Relaxation rate of a facilitated spin chain with additive rates

In equilibrium the sites of an infinite chain independently hold 0 or 1, with probabilities 1/4 and 3/4. Site i is redrawn at a rate equal to the number of the sets {i − 1}, {i + 3} and {i + 1, i + 2} that hold only 1's. Bound the generator's gap Δ.

All bounds are rounded outwards (lower ones down, upper ones up). The percentage width comes from the printed bounds.

Minus the generator is H = Σhᵢ, where hᵢ = g(1 − average over site i), and the rate g depends on the context, which is written with a dot for that site. A site with 111 on its right is always mobile, so that string can spread to free any site, and only constants are invariant.

On 2 free sites (in parentheses) between fixed ones, the slowest blocks of H are
0(00,01)001 (and 1 more with this spectrum): [[3,−3], [−1,1]]/4, eigenvalues 0, 1
0(00,01,10,11)010 (and 1 more with this spectrum): [[3,0,−3,0], [0,3,0,−3], [−1,0,4,−3], [0,−1,−1,2]]/4, eigenvalues 0, 1/2, 1, 3/2
0(00,01,10,11)011 (and 1 more with this spectrum): [[6,−3,−3,0], [−1,4,0,−3], [−1,0,7,−6], [0,−1,−2,3]]/4, eigenvalues 0, 1, 3/2, 5/2
0(00,01,10,11)101 (and 1 more with this spectrum): [[3,−3,0,0], [−1,4,0,−3], [0,0,6,−6], [0,−1,−2,3]]/4, characteristic polynomial x(16x³ − 64x² + 75x − 24), eigenvalues 0, 0.523, 1.35, 2.13
0(01,10,11)100: [[3,0,−3], [0,3,−3], [−1,−1,2]]/4, eigenvalues 0, 3/4, 5/4
1(00,01,10,11)010: [[6,0,−6,0], [0,6,0,−6], [−2,0,5,−3], [0,−2,−1,3]]/4, characteristic polynomial x(x − 2)(2x² − 6x + 3), eigenvalues 0, (3 − √3)/2, 2, (3 + √3)/2

On 3 free sites, the slowest blocks of H are
0(000,001,010,011,100,101,110,111)010: [[3,0,−3,0,0,0,0,0], [0,3,0,−3,0,0,0,0], [−1,0,4,−3,0,0,0,0], [0,−1,−1,5,0,0,0,−3], [0,0,0,0,6,0,−6,0], [0,0,0,0,0,6,0,−6], [0,0,0,0,−2,0,5,−3], [0,0,0,−1,0,−2,−1,4]]/4, characteristic polynomial x(512x⁷ − 4608x⁶ + 16736x⁵ − 31536x⁴ + 33026x³ − 19098x² + 5625x − 648), eigenvalues 0, 0.324, 0.553, 0.686, 1.16, …
1(000,001,010,011,100,101,110,111)000: [[3,0,0,0,−3,0,0,0], [0,3,0,0,0,−3,0,0], [0,0,6,−3,0,0,−3,0], [0,0,−1,7,0,0,0,−6], [−1,0,0,0,4,0,−3,0], [0,−1,0,0,0,4,0,−3], [0,0,−1,0,−1,0,5,−3], [0,0,0,−2,0,−1,−1,4]]/4, characteristic polynomial x(x − 1)(2x − 3)(256x⁵ − 1664x⁴ + 3888x³ − 4000x² + 1763x − 270), eigenvalues 0, 0.349, 0.519, 1, 1.28, …

Upper bounds. A test function Σₓe^(ikx)uₓ gives Δ ≤ f/S, its Dirichlet form over its variance, per site. Below, [w] is 1 where the string w occurs and 0 elsewhere. For u = [00] at k = 0, f sums probability × rate × |change|² over one direction of each move that contributes: 0(1→0)001 9/1024 × 1/4 × 4; 0(1→0)011 27/1024 × 1/4 × 4; 0(1→0)101 27/1024 × 1/4 × 1; 0(1→0)110 27/1024 × 1/4 × 1; 0(1→0)111 81/1024 × 1/2 × 1; 1(1→0)000 9/1024 × 1/4 × 1; 1(1→0)001 27/1024 × 1/2 × 1; 1(1→0)010 27/1024 × 1/4 × 1; 1(1→0)011 81/1024 × 1/2 × 1. S is the Fourier sum of the covariances at all distances, and both come from unrounded values. The best few distinct bounds from each length of string, with k the best multiple of π/2 or π/3 for each u:
u | mean | covariance at distance 0, 1, … | k | S | f | Δ ≤
[0] | 1/4 | 3/16 | 0 | 3/16 | 99/256 | 33/16
[00] | 1/16 | 15/256, 3/256 | 0 | 21/256 | 153/1024 | 51/28
[01] | 3/16 | 39/256, −9/256 | π | 57/256 | 495/1024 | 165/76
[000] | 1/64 | 63/4096, 15/4096, 3/4096 | 0 | 99/4096 | 423/8192 | 47/22
[101] | 9/64 | 495/4096, −81/4096, 27/4096 | π | 711/4096 | 3051/8192 | 339/158
[0000] | 1/256 | 255/65536, 63/65536, 15/65536, 3/65536 | 0 | 417/65536 | 423/32768 | 282/139
[00000] | 1/1024 | 0.000976, 0.000243, 0.0000601, 0.0000143, … | 0 | 0.00162 | 0.00323 | 2.00
[000000] | 1/4096 | 0.000244, 0.0000610, 0.0000152, 3.76×10⁻⁶, … | 0 | 0.000406 | 0.000807 | 1.99
Optimizing u on 2, 3, 7, 9 sites (2, 4, 64, 256 parameters, 0.6 s) gives Δ ≤ 1.70, 1.65, 1.33, 1.28 at k = 0.

Lower bounds. Let εₘ be the least nonzero level of m consecutive terms with the worst fixed boundary. Terms more than 3 apart commute, so their products are ≥ 0, and ‖h‖ ≤ 3. Squaring the block and adding its translates, as Knabe did, then gives Δ ≥ (mεₘ − 3² × 3)/(m − 3), which no length below makes positive. More flexibly, a semidefinite program makes Σᵢⱼhᵢhⱼ/(m − |i − j|) − γΣhᵢ/m + Y⊗1 − 1⊗Y ≥ 0 on the block, where Y acts on the excited states of m − 1 terms, within each class of strings that they connect. Over all translates Y cancels and only distant products are missing, so H² ≥ γH and Δ ≥ γ.
m | largest matrix | εₘ ≥ | that boundary | unknowns in Y | γ | seconds
4 | 16 | 0.2903 | 1…000 | 423 | 0.0520 | 0.2
5 | 32 | 0.2593 | 1…000 | 1905 | 0.178 | 3
6 | 64 | 0.2393 | 1…000 | 7905 | 0.178 | 87
7 | 128 | 0.2258 | 1…000 | – | not run | 0.09
8 | 256 | 0.2163 | 1…000 | – | not run | 0.5

What mattered at m = 5. Each version of that inequality is limited by a worst block state (uncertified), whose products at distance 0, 1, … add up to about the best γ, in units of its energy. With Y = 0 it has 1, 49, 13, 1, 36% of its energy on successive terms, whereas Y forces equal shares.
version | % of its energy in the leading contexts | products by distance | γ
Y = 0 | 0·001: 85, 1·010: 12, 0·110: 1, 1·100: 1, the rest: 1 | 1.002, −0.297, −0.002, −1.001, 0.002 | none
no products beyond distance 3 | 1·000: 97, 1·100: 3, the rest: <1 | 1.001, −0.856, 0.029, 0.003 | 0.177
full | 1·000: 97, 1·100: 3, the rest: <1 | 1.001, −0.855, 0.029, 0.003, 0.0004 | 0.178

So 0.178 ≤ Δ ≤ 1.28, a width of 86% of the upper bound.